Lehmann's bounds on four ¹Σ⁺ levels of BHeH⁶⁺ (line with spacings R and 3R/2, R = 1 bohr)

Two electrons move in the continuum around fixed nuclei: He, H and B lie on a line in that order, with spacings R and 3R/2, where R = 1. In atomic units Ĥ = h₁ + h₂ + 1/r₁₂, with h = −∇²/2 − 2/r_He − 1/r_H − 5/r_B. Energies omit the nuclear repulsion, 2/1 + 5/1.5 + 10/2.5 ≈ 9.333. The point group is C∞v, of whose rotations about the z axis only multiples of 45° are used to sort the states. In the sector ¹Σ⁺ (totally symmetric), the levels are E₀ ≤ E₁ ≤ …, with each multiplet counted once. Enclose the lowest few together.

Energy bounds are rounded outwards (lower ones and ρ down, upper ones up), and certified gaps are rounded up. Heights above E₀ and their percentages come from the printed bounds.

The states of h below −2.07 are counted by the eigenvalues above 1 of its Birman–Schwinger kernel. Expanding that in 1518 Sturmians, with a bound on the rest, shows that eigenvalue number 19 is at most 0.95, so there are only 18: 8×σ + 4×π + δ. Gaussian orbitals |i⟩ approximate those, and 7×σ + 3×π + δ more allow for correlation. Bounds on their residuals prove h ≥ Σ eᵢ|i⟩⟨i| − 2.07(1 − P), where P projects on all 33. These are the main ones used below, with their radius about the centre of charge, their mean inverse distance from each kind of centre (which shows where they sit) and their e:

orbital | √⟨r²⟩ | ⟨1/r_He⟩ | ⟨1/r_H⟩ | ⟨1/r_B⟩ | e
1σ | 0.878 | 0.40 | 0.67 | 5.00 | −13.971
2σ | 1.18 | 1.13 | 1.46 | 0.81 | −5.601
3σ | 1.48 | 1.50 | 0.95 | 0.86 | −4.702
4σ | 1.7 | 0.33 | 0.48 | 1.30 | −4.244
5σ | 1.7 | 0.92 | 1.15 | 0.76 | −3.049
6σ | 2.1 | 0.61 | 0.61 | 0.61 | −2.678
7σ | 2.8 | 0.61 | 0.51 | 0.44 | −2.217

Without repulsion a configuration has its bare energy, the sum of its e. A state with an electron outside P is only known to lie above −13.971 − 2.07 = −16.041, a ceiling on every bound from these orbitals. Bazley's projection restores part of the repulsion: by Cauchy–Schwarz, 1/r₁₂ is at least the operator that is (Q r₁₂ Q)⁻¹ on a set Q of configurations and 0 elsewhere, so that replacement lowers every level.

Alone in Q, a configuration is lifted by 1/⟨r₁₂⟩, which is less than its true ⟨1/r₁₂⟩, while the others stay at their bare energies. The lowest few are:

sector | configuration | bare | ⟨r₁₂⟩ | bare + 1/⟨r₁₂⟩ | ⟨1/r₁₂⟩
¹Σ⁺ | (1σ)² | −13.971 − 13.971 = −27.942 | 0.4377 | −25.66 | 3.12
¹Σ⁺ | 1σ 2σ | −13.971 − 5.601 = −19.572 | 1.649 | −18.97 | 0.804
¹Σ⁺ | 1σ 3σ | −13.971 − 4.702 = −18.673 | 1.837 | −18.13 | 0.860
¹Σ⁺ | 1σ 4σ | −13.971 − 4.244 = −18.215 | 1.113 | −17.32 | 1.25
¹Σ⁺ | 1σ 5σ | −13.971 − 3.049 = −17.020 | 1.893 | −16.49 | 0.762
¹Σ⁺ | 1σ 6σ | −13.971 − 2.678 = −16.649 | 2.278 | −16.21 | 0.598
¹Σ⁺ | 1σ 7σ | −13.971 − 2.217 = −16.188 | 2.926 | −15.85 | 0.439

That projection supplies a ρ ≤ Eₙ. Take the lowest n Ritz functions ψ of K correlated Gaussians, with upper bounds λ and residuals r = (Ĥ − λ)ψ. If their matrix of (Ĥ − x)(Ĥ − ρ) has k negative eigenvalues, then at least k levels lie between x and ρ, so Eₙ₋ₖ > x. That is Lehmann's bound. Even with half its kinetic energy, h is certified to stay above −30. So with T the electrons' kinetic energy and any s > 0, Ĥ + c ≥ (T + s)/2 for c = 60 + s/2. Dividing the product by Ĥ + c gives a weighted bound, in which (ρ + c)μ takes the place of ‖r‖² when x is near λ, for a certified μ ≥ 2⟨r|(T + s)⁻¹|r⟩. For comparison, "one by one" estimates the gap from applying that to single functions from the top down, each taking as its ρ the better of the result for the level above and Bazley's bound on it.

¹Σ⁺ has 15·16/2 (σ⊗σ) + 7·8/2 (π⊗π) + 2·3/2 (δ⊗δ) = 151 configurations. With Q made from the lowest orbitals:

orbitals | size of Q | E₀ ≥ | E₁ ≥ | E₂ ≥ | E₃ ≥ | E₄ ≥
1 | 1 | −25.658 | −19.572 | −18.673 | −18.215 | −17.020
2 | 3 | −25.649 | −18.961 | −18.673 | −18.215 | −17.020
3 | 6 | −25.630 | −18.935 | −18.215 | −17.982 | −17.020
5 | 7 | −25.625 | −18.934 | −18.215 | −17.980 | −17.020
8 | 13 | −25.584 | −18.932 | −17.980 | −17.278 | −17.020
12 | 25 | −25.568 | −18.927 | −17.922 | −17.273 | −16.416
18 | 47 | −25.555 | −18.925 | −17.915 | −17.238 | −16.410
25 | 84 | −25.485 | −18.919 | −17.886 | −17.182 | −16.386
33 | 151 | −25.188 | −18.908 | −17.837 | −17.113 | −16.343

Take n = 4, ρ = −16.343, s = 20 and c = 70. In brackets is each Ritz value's gap to its weighted lower bound, with both rounded outwards:

K | λ₀ | λ₁ | λ₂ | λ₃ | seconds
8 | −24.496 (33.910) | −18.340 (27.086) | −17.165 (17.429) | −16.578 (13.364) | 0.2
16 | −24.859 (7.487) | −18.756 (8.884) | −17.619 (8.406) | −16.937 (6.679) | 0.4
32 | −24.958 (0.185) | −18.872 (2.165) | −17.766 (2.250) | −17.053 (2.116) | 1.0
64 | −24.969 (0.022) | −18.895 (0.153) | −17.805 (0.337) | −17.077 (0.382) | 2.9
128 | −24.9705 (0.0017) | −18.8990 (0.0154) | −17.809 (0.035) | −17.079 (0.038) | 10
256 | −24.97059 (0.00047) | −18.8992 (0.0022) | −17.8099 (0.0046) | −17.0799 (0.0051) | 43

At K = 256, the certified gaps compare with the estimates from the matrix's diagonal alone:

level | ‖r‖²/(ρ − λ) | unweighted gap | μ(ρ + c)/(ρ − λ) | weighted gap | one by one
E₀ | 5.87/8.62759 ≈ 0.68 | 0.76 | 7.35×10⁻⁵·53.657/8.62759 ≈ 0.00046 | 0.00047 | 0.00062
E₁ | 5.51/2.5562 ≈ 2.2 | 5.9 | 9.68×10⁻⁵·53.657/2.5562 ≈ 0.0020 | 0.0022 | 0.0047
E₂ | 6.02/1.4669 ≈ 4.1 | 4.2 | 0.000123·53.657/1.4669 ≈ 0.0045 | 0.0046 | 0.0090
E₃ | 5.66/0.7369 ≈ 7.7 | 4.0 | 6.89×10⁻⁵·53.657/0.7369 ≈ 0.0050 | 0.0051 | 0.0050

level | leading configurations (uncertified) | best enclosure | height above E₀
E₀ | (1σ)² 98% | [−24.97106, −24.97059] | —
E₁ | 1σ 2σ 89%, 1σ 3σ 9% | [−18.9014, −18.8992] | [6.06919, 6.07186] (±0.022%)
E₂ | 1σ 3σ 85%, 1σ 2σ 9% | [−17.8145, −17.8099] | [7.15609, 7.16116] (±0.035%)
E₃ | 1σ 4σ 93% | [−17.0850, −17.0799] | [7.88559, 7.89116] (±0.035%)